Rydberg blockade on a rhombic triacontahedron, at detuning Δ = 2

Among 32 atoms, the blockaded pairs are the path 1–2–…–13, the path 14–15–…–18, the path 19–20–…–23, 1–4, 1–26, 2–9, 2–14, 2–25, 3–8, 4–7, 4–30, 5–29, 6–13, 6–23, 6–31, 8–11, 8–13, 10–14, 10–16, 10–18, 12–18, 12–23, 12–24, 15–19, 15–25, 15–27, 17–19, 17–21, 17–24, 20–27, 20–28, 20–32, 22–24, 22–31, 22–32, 25–26, 26–27, 26–28, 26–30, 28–29, 29–30, 29–31, 29–32. No such pair may be doubly excited. In units of half the Rabi frequency, H = −Σ σˣᵢ − Δk on the allowed configurations, where k counts excited atoms and Δ = 2. Bound the lowest energy E₀.

Bounds, including those on Hψ/ψ, ⟨k⟩ and the cliques' levels, are rounded outwards (lower ones down, upper ones up). Widths come from the printed bounds.

Keeping the blockade only inside the cliques {1,4}, {2,9}, {3,8}, {5}, {6,13}, {7}, {10,18}, {11,12}, {14,15}, {16}, {17,19}, {20,27}, {21}, {22,24}, {23}, {25,26}, {28}, {29,31}, {30}, {32} enlarges the space, which can only lower the energy. Each clique is then a superatom whose drive grows as √size, with lowest level −(2 + √(4 + 4×2))/2 > −2.733 and −(2 + √(4 + 4×1))/2 > −2.415, so E₀ ≥ −12×2.733 − 8×2.415 = −52.116. Keeping it inside the larger parts {1…16} and {17…32}, with 1415 and 2746 states, certified diagonalization gives E₀ ≥ −21.746 − 26.557 = −48.303.

Off-diagonal elements are ≤ 0, so E₀ ≥ min Hψ/ψ for any ψ > 0 (Barta). The N(k) configurations with k excitations leave at most F(k) atoms free to be excited. Take ψ = 1.63ᵏ. Then Hψ/ψ (last column) is lowest for an excited set that leaves the most free:
k | N | F | −k/1.63 − 2k − 1.63F ≥
0 | 1 | 32 | −52.16
1 | 32 | 28 | −48.26
2 | 436 | 26 | −47.61
3 | 3340 | 24 | −46.97
4 | 16,080 | 22 | −46.32
5 | 51,896 | 21 | −47.3
6 | 118,190 | 19 | −46.66
7 | 200,044 | 17 | −46.01
8 | 265,560 | 16 | −46.99
9 | 289,820 | 14 | −46.35
10 | 268,094 | 13 | −47.33
11 | 212,780 | 11 | −46.68
12 | 144,657 | 10 | −47.67
13 | 83,360 | 8 | −47.02
14 | 40,050 | 7 | −48
15 | 15,684 | 6 | −48.99
16 | 4857 | 4 | −48.34
17 | 1140 | 3 | −49.32
18 | 190 | 2 | −50.31
19 | 20 | 1 | −51.29
20 | 1 | 0 | −52.27
So this ψ gives E₀ ≥ −52.27. From above, ψ = 2.5ᵏ weights the rows by N×6.25ᵏ, mostly k = 13 (1.1%), k = 14 (3.4%), k = 15 (8.4%), k = 16 (16.3%), k = 17 (23.9%), k = 18 (24.9%), k = 19 (16.4%) and k = 20 (5.1%). The unrounded weights give ⟨k⟩ ≥ 17.228, so E₀ ≤ −(2 + 2/2.5)⟨k⟩ ≤ −48.23.

Now let ψ be any function of k. Barta gives E₀ ≥ −48.8 if every ratio r(k) = ψ(k+1)/ψ(k) has F(k)r(k) ≤ 48.8 − 2k − k/r(k−1). Rounding each down:
  r(0) = 48.8/32 → 1.525
  r(1) = (48.8 − 2 − 1/1.525)/28 → 1.648
  r(2) = (48.8 − 4 − 2/1.648)/26 → 1.6764
  r(3) = (48.8 − 6 − 3/1.6764)/24 → 1.7087
  then 1.7481, 1.7114, 1.7523, 1.812, 1.774, 1.8376, 1.7967, 1.8797, 1.8416, 1.9676, 1.9549, 1.8544, 2.0429, 2.1594, 2.2321, 2.2878
and finally 48.8 − 40 − 20/2.2878 ≈ 0.058 ≥ 0. This is a tridiagonal eigenproblem with squared off-diagonals (k+1)F(k) = 32, 56, 78, 96, 110, 126, 133, 136, 144, 140, 143, 132, 130, 112, 105, 96, 68, 54, 38, 20. Rayleigh's upper bound replaces F(k) by its mean (k+1)N(k+1)/N(k), giving 32, 54.5, 68.9, 77.0, 80.7, 82.0, 82.9, 85.0, 88.4, 92.5, 96.0, 97.9, 97.4, 94.2, 88.1, 79.3, 67.8, 54.0, 38.0, 20.0.

Barta's and Rayleigh's bounds, each optimized separately, with parameters counted after symmetry and widths relative to the 8.24 that driving provably gains below −40:
  ψ(k), from the two tridiagonal eigenvalues (20 parameters, 0.3 s): [−48.80, −48.24], 6.8%
The larger parts do better from below, and narrow that to [−48.303, −48.24], 0.76%.

Elsewhere ψ(k) gives [−6.86, −6.50] at Δ = −4, [−22.69, −18.80] at Δ = 0 and [−401.00, −400.99] at Δ = 20. For large Δ the ends approach −20Δ − 20/Δ and −20Δ − 20.0/Δ.